A sum of squares for three coupled anharmonic coordinates

(a) A particle in three dimensions has H = −∇² + V with V = 4x⁴ + 4x²z² + 2x² + xy + 4y² + 9z² (ħ²/2m = 1). E₀ is its lowest energy. Enclose E₀ between a sum of squares and a Gaussian.
(b) As in (a), with V = 4x⁴ + 4x²z² + 2x² + 2xy + 4y² + 9z².
(c) As in (a), with V = 4x⁴ + 4x²z² + 2x² + 9xy + 4y² + 9z².

Bounds are rounded outwards (lower ones down, upper ones up). Gaps and percentages come from the rounded numbers as printed.

(a) For any real vector field W, H = ΣAᵢ†Aᵢ + U with Aᵢ = ∂ᵢ + Wᵢ and U = V + div W − |W|². So E₀ ≥ min U.

W = (9x/5, 9y/5, 9z/5) has div W = 27/5 and |W|² = 81x²/25 + 81y²/25 + 81z²/25, so
  U = 4x⁴ + 4x²z² − 31x²/25 + xy + 19y²/25 + 144z²/25 + 27/5
    = 4(x² − 7/25)² + 4x²z² + (x + y/2)² + 51y²/100 + 144z²/25 + 3179/625
and E₀ ≥ 3179/625 > 5.086.

W = (9x/5, 9y/5, 3z) has div W = 33/5 and |W|² = 81x²/25 + 81y²/25 + 9z², so
  U = 4x⁴ + 4x²z² − 31x²/25 + xy + 19y²/25 + 33/5
    = 4(x² − 1/5)² + 4x²z² + (9/25)(x + 25y/18)² + 59y²/900 + 161/25
and E₀ ≥ 161/25 = 6.44.

Upper bound. Let ψ² be Gaussian with covariance C = [[α, κ, 0], [κ, β, 0], [0, 0, δ]] and mean 0, so that its kinetic energy is tr C⁻¹/4. Here ⟨V⟩ = 12α² + 4αδ + 2α + κ + 4β + 9δ. With α = 1/6, β = 1/4, δ = 1/6 and κ = −1/100, E₀ ≤ (1875/1247 + 1250/1247 + 3/2) + (1/3 + 1/9 + 1/3 − 1/100 + 1 + 3/2) < 7.274.

So 6.440 ≤ E₀ ≤ 7.274, a gap of 12% of the zero-point energy. Numerically (uncertified) E₀ ≈ 7.2285. On the same scale the lower bounds 5.086 and 6.440 miss it by 30% and 11%, and the upper by 0.63%.

(b) W = (5x/3, 5y/3, 5z/3) has div W = 5 and |W|² = 25x²/9 + 25y²/9 + 25z²/9, so
  U = 4x⁴ + 4x²z² − 7x²/9 + 2xy + 11y²/9 + 56z²/9 + 5
    = 4(x² − 2/9)² + 4x²z² + (x + y)² + 2y²/9 + 56z²/9 + 389/81
and E₀ ≥ 389/81 > 4.802.

W = (5x/3, 5y/3, 3z) has div W = 19/3 and |W|² = 25x²/9 + 25y²/9 + 9z², so
  U = 4x⁴ + 4x²z² − 7x²/9 + 2xy + 11y²/9 + 19/3
    = 4(x² − 2/9)² + 4x²z² + (x + y)² + 2y²/9 + 497/81
and E₀ ≥ 497/81 > 6.135.

W = (39x/20 + y/4, x/4 + 39y/20, 3z) has div W = 69/10 and |W|² = 773x²/200 + 39xy/20 + 773y²/200 + 9z², so
  U = 4x⁴ + 4x²z² − 373x²/200 + xy/20 + 27y²/200 + 69/10
    = 4(x² − 15/64)² + 4x²z² + (1/100)(x + 5y/2)² + 29y²/400 + 34203/5120
and E₀ ≥ 34203/5120 > 6.680.

Upper bound. Here ⟨V⟩ = 12α² + 4αδ + 2α + 2κ + 4β + 9δ. With α = 1/6, β = 1/4, δ = 1/6 and κ = −1/60, E₀ ≤ (225/149 + 150/149 + 3/2) + (1/3 + 1/9 + 1/3 − 1/30 + 1 + 3/2) = 97373/13410 < 7.262.

So 6.680 ≤ E₀ ≤ 7.262, a gap of 8.1% of the zero-point energy. Numerically (uncertified) E₀ ≈ 7.2127. On the same scale the lower bounds 4.802, 6.135 and 6.680 miss it by 33%, 15% and 7.4%, and the upper by 0.68%.

(c) W = (x, y, z) has div W = 3 and |W|² = x² + y² + z², so
  U = 4x⁴ + 4x²z² + x² + 9xy + 3y² + 8z² + 3
    = 4(x² − 23/32)² + 4x²z² + (27/4)(x + 2y/3)² + 8z² + 239/256
and E₀ ≥ 239/256 > 0.93.

W = (x, y, 3z) has div W = 5 and |W|² = x² + y² + 9z², so
  U = 4x⁴ + 4x²z² + x² + 9xy + 3y² + 5
    = 4(x² − 23/32)² + 4x²z² + (27/4)(x + 2y/3)² + 751/256
and E₀ ≥ 751/256 > 2.93.

W = (2x + 5y/4, 5x/4 + 3y/2, 3z) has div W = 13/2 and |W|² = 89x²/16 + 35xy/4 + 61y²/16 + 9z², so
  U = 4x⁴ + 4x²z² − 57x²/16 + xy/4 + 3y²/16 + 13/2
    = 4(x² − 15/32)² + 4x²z² + (3/16)(x + 2y/3)² + 5y²/48 + 1439/256
and E₀ ≥ 1439/256 > 5.62.

Upper bound. Here ⟨V⟩ = 12α² + 4αδ + 2α + 9κ + 4β + 9δ. With α = 1/4, β = 1/3, δ = 1/6 and κ = −1/8, E₀ ≤ (16/13 + 12/13 + 3/2) + (3/4 + 1/6 + 1/2 − 9/8 + 4/3 + 3/2) = 705/104 < 6.78.

So 5.62 ≤ E₀ ≤ 6.78, a gap of 16% of the zero-point energy (7.28). Numerically (uncertified) E₀ ≈ 6.694. On the same scale the lower bounds 0.93, 2.93 and 5.62 miss it by 79%, 52% and 15%, and the upper by 1.2%.